Ising diamond chain, with J₁, J₂, J₃, J₄, J₅ and h

Each cell of an infinite diamond chain has spins a, b and c, each ±1. A prime marks a spin of the previous cell. The energy is the sum over cells of w = J₁bc + J₂(ab + ac′) + J₃(ac + ab′) + J₄(bb′ + cc′) + J₅aa′b′c′ − h(a + b + c). Bound the least energy per cell, E₀, over all sequences, for (J₁, J₂, J₃, J₄, J₅, h) = (6, 5, −3, 3, −2, 9), (−2, 4, 3, 7, −5, 15) and (−1, −1, 2, 2, 1, 4).

A sequence is a walk v → v′ on 8 states, the last cell, and w(x) is the cost of appending x. For any function u, u(v′) − u(v) telescopes, so E₀ ≥ min [w + u(v′) − u(v)] over all steps. Any cycle's mean cost is an upper bound, and the best u reaches the minimum mean cycle.

For (6, 5, −3, 3, −2, 9), no step is cheaper than appending +−+ to −+−, so E₀ ≥ −6 − 10 − 6 − 6 − 2 − 9 = −39. Let fₖ(v) = min [w + fₖ₋₁(v′)], with f₀ = 0, be the least cost of k steps from v.

v | w(+++) | w(++−) | w(+−+) | w(+−−) | w(−++) | w(−+−) | w(−−+) | w(−−−) | f₁ | f₂ | f₃ | f₄
+++ | −13 | −7 | −23 | 7 | 1 | −5 | 11 | 29 | −23 | −44 | −83 | −104
++− | −25 | −7 | −35 | 7 | 1 | 7 | 11 | 41 | −35 | −56 | −95 | −116
+−+ | −9 | −3 | −7 | 23 | −15 | −21 | 7 | 25 | −21 | −60 | −81 | −120
+−− | −29 | −11 | −27 | 15 | −7 | −1 | 15 | 45 | −29 | −52 | −87 | −112
−++ | −9 | −3 | −19 | 11 | −3 | −9 | 7 | 25 | −19 | −48 | −79 | −108
−+− | −29 | −11 | −39 | 3 | 5 | 11 | 15 | 45 | −39 | −60 | −99 | −120
−−+ | −13 | −7 | −11 | 19 | −11 | −17 | 11 | 29 | −17 | −56 | −77 | −116
−−− | −25 | −7 | −23 | 19 | −11 | −5 | 11 | 41 | −25 | −48 | −83 | −108

Cutting the walk into free pieces of k steps gives E₀ ≥ min fₖ/k = −39, −30, −33, −30. Karp's algorithm finds the cycle (+−+ −+−), which gives E₀ ≤ −30, leaving gaps of 13%, 0, 4.2%, 0. Gaps are relative to the full range of the energy per cell, from the minimum to the maximum mean cycle, 71. Take u = min [fₖ + 30k] over k = 0 to 4. Then no excess Δ = w + u(v′) − u(v) + 30 is negative:

v | u | Δ(+++) | Δ(++−) | Δ(+−+) | Δ(+−−) | Δ(−++) | Δ(−+−) | Δ(−−+) | Δ(−−−)
+++ | 0 | 17 | 18 | 7 | 37 | 31 | 16 | 41 | 59
++− | −5 | 10 | 23 | 0 | 42 | 36 | 33 | 46 | 76
+−+ | 0 | 21 | 22 | 23 | 53 | 15 | 0 | 37 | 55
+−− | 0 | 1 | 14 | 3 | 45 | 23 | 20 | 45 | 75
−++ | 0 | 21 | 22 | 11 | 41 | 27 | 12 | 37 | 55
−+− | −9 | 10 | 23 | 0 | 42 | 44 | 41 | 54 | 84
−−+ | 0 | 17 | 18 | 19 | 49 | 19 | 4 | 41 | 59
−−− | 0 | 5 | 18 | 7 | 49 | 19 | 16 | 41 | 71

Δ vanishes along −+− → +−+ → −+−, which repeats (+−+ −+−), so E₀ = 2J₃ + J₅ − J₁ − 2J₂ − 2J₄ = −30. No other cycle ties. A cheapest fault, …(+−+ −+−) +++ +−+ −+− (+−+ −+−)…, pays 10 on −+− → +++ and 7 on +++ → +−+, or 17 in all. Now vary h ≥ 0 alone. As E₀ is concave, certificates at the crossings and limits (not shown) prove the whole table.

a ground state | E₀ | range
(+−+ −+−) | −30 | 0 ≤ h ≤ 44/3
(+++) | 14 − 3h | h ≥ 44/3

For (−2, 4, 3, 7, −5, 15), no step is cheaper than appending +++ to +−−, so E₀ ≥ −2 − 14 − 5 − 45 = −66.

v | w(+++) | w(++−) | w(+−+) | w(+−−) | w(−++) | w(−+−) | w(−−+) | w(−−−) | f₁ | f₂ | f₃ | f₄
+++ | −24 | −10 | −12 | −6 | −12 | 14 | 16 | 34 | −24 | −72 | −96 | −144
++− | −36 | 6 | −24 | 10 | −28 | 26 | 0 | 46 | −36 | −60 | −108 | −132
+−+ | −34 | −20 | 6 | 12 | −30 | −4 | 26 | 44 | −34 | −58 | −106 | −130
+−− | −66 | −24 | −26 | 8 | −26 | 28 | 30 | 76 | −66 | −90 | −138 | −162
−++ | −14 | 0 | −2 | 4 | −22 | 4 | 6 | 24 | −22 | −62 | −86 | −134
−+− | −46 | −4 | −34 | 0 | −18 | 36 | 10 | 56 | −46 | −70 | −118 | −142
−−+ | −44 | −30 | −4 | 2 | −20 | 6 | 36 | 54 | −44 | −68 | −116 | −140
−−− | −56 | −14 | −16 | 18 | −36 | 18 | 20 | 66 | −56 | −80 | −128 | −152

So E₀ ≥ min fₖ/k = −66, −45, −46, −81/2. Karp's algorithm finds the cycle (+++ +−−), which gives E₀ ≤ −36, leaving gaps of 29%, 8.8%, 9.8%, 4.4%. Gaps are relative to the full range, 102. Take u = min [fₖ + 36k] over k = 0 to 4. Then no excess Δ = w + u(v′) − u(v) + 36 is negative:

v | u | Δ(+++) | Δ(++−) | Δ(+−+) | Δ(+−−) | Δ(−++) | Δ(−+−) | Δ(−−+) | Δ(−−−)
+++ | 0 | 12 | 26 | 24 | 0 | 24 | 40 | 44 | 50
++− | 0 | 0 | 42 | 12 | 16 | 8 | 52 | 28 | 62
+−+ | 0 | 2 | 16 | 42 | 18 | 6 | 22 | 54 | 60
+−− | −30 | 0 | 42 | 40 | 44 | 40 | 84 | 88 | 122
−++ | 0 | 22 | 36 | 34 | 10 | 14 | 30 | 34 | 40
−+− | −10 | 0 | 42 | 12 | 16 | 28 | 72 | 48 | 82
−−+ | −8 | 0 | 14 | 40 | 16 | 24 | 40 | 72 | 78
−−− | −20 | 0 | 42 | 40 | 44 | 20 | 64 | 68 | 102

Δ vanishes along +−− → +++ → +−−, which repeats (+++ +−−), so E₀ = J₁ − 2J₄ + J₅ − h = −36. No other cycle ties. A cheapest fault, …(+++ +−−) +++ +++ +−− (+++ +−−)…, pays 12 on +++ → +++. Now vary J₃ alone.

a ground state | E₀ | range
(+++) | 2J₃ − 30 | J₃ ≤ −3
(+++ +−−) | −36 | −3 ≤ J₃ ≤ 10
(−++) | −16 − 2J₃ | J₃ ≥ 10

For (−1, −1, 2, 2, 1, 4), no step is cheaper than appending +++ to −−−, so E₀ ≥ −1 − 4 − 1 − 12 = −18.

v | w(+++) | w(++−) | w(+−+) | w(+−−) | w(−++) | w(−+−) | w(−−+) | w(−−−) | f₁ | f₂ | f₃ | f₄
+++ | −6 | −4 | 2 | 0 | −4 | 6 | 0 | 6 | −6 | −16 | −22 | −32
++− | −10 | 0 | −2 | 4 | −8 | 10 | −4 | 10 | −10 | −18 | −26 | −34
+−+ | −16 | −14 | 0 | −2 | −2 | 8 | 10 | 16 | −16 | −24 | −32 | −40
+−− | −16 | −6 | 0 | 6 | −10 | 8 | 2 | 16 | −16 | −22 | −32 | −38
−++ | −8 | −6 | 0 | −2 | −2 | 8 | 2 | 8 | −8 | −18 | −24 | −34
−+− | −8 | 2 | 0 | 6 | −10 | 8 | −6 | 8 | −10 | −20 | −28 | −36
−−+ | −14 | −12 | 2 | 0 | −4 | 6 | 8 | 14 | −14 | −22 | −30 | −38
−−− | −18 | −8 | −2 | 4 | −8 | 10 | 4 | 18 | −18 | −24 | −34 | −40

So E₀ ≥ min fₖ/k = −18, −12, −34/3, −10. Karp's algorithm finds the cycle (+++ +−−), which gives E₀ ≤ −8, leaving gaps of 38%, 15%, 13%, 7.7%. Gaps are relative to the full range, 26. Take u = min [fₖ + 8k] over k = 0 to 4. Then no excess Δ = w + u(v′) − u(v) + 8 is negative:

v | u | Δ(+++) | Δ(++−) | Δ(+−+) | Δ(+−−) | Δ(−++) | Δ(−+−) | Δ(−−+) | Δ(−−−)
+++ | 0 | 2 | 2 | 2 | 0 | 2 | 10 | 2 | 4
++− | −2 | 0 | 8 | 0 | 6 | 0 | 16 | 0 | 10
+−+ | −8 | 0 | 0 | 8 | 6 | 12 | 20 | 20 | 22
+−− | −8 | 0 | 8 | 8 | 14 | 4 | 20 | 12 | 22
−++ | −2 | 2 | 2 | 2 | 0 | 6 | 14 | 6 | 8
−+− | −4 | 4 | 12 | 4 | 10 | 0 | 16 | 0 | 10
−−+ | −6 | 0 | 0 | 8 | 6 | 8 | 16 | 16 | 18
−−− | −10 | 0 | 8 | 8 | 14 | 8 | 24 | 16 | 26

Δ vanishes along +−− → +++ → +−−, which repeats (+++ +−−), so E₀ = J₁ − 2J₄ + J₅ − h = −8. Other cycles, such as (++− +−+) and (++− −−+), have no excess either. In all, 6 steps on 5 states lie on such cycles. The largest eigenvalue of their adjacency matrix is the root 1.4142 of x² − 2, whose logarithm, 0.347, is the residual entropy per cell. Now vary h ≥ 0 alone.

a ground state | E₀ | range
(++− −−+) | −8 | 0 ≤ h ≤ 4
(+++ +−−) | −4 − h | 4 ≤ h ≤ 5
(+++) | 6 − 3h | h ≥ 5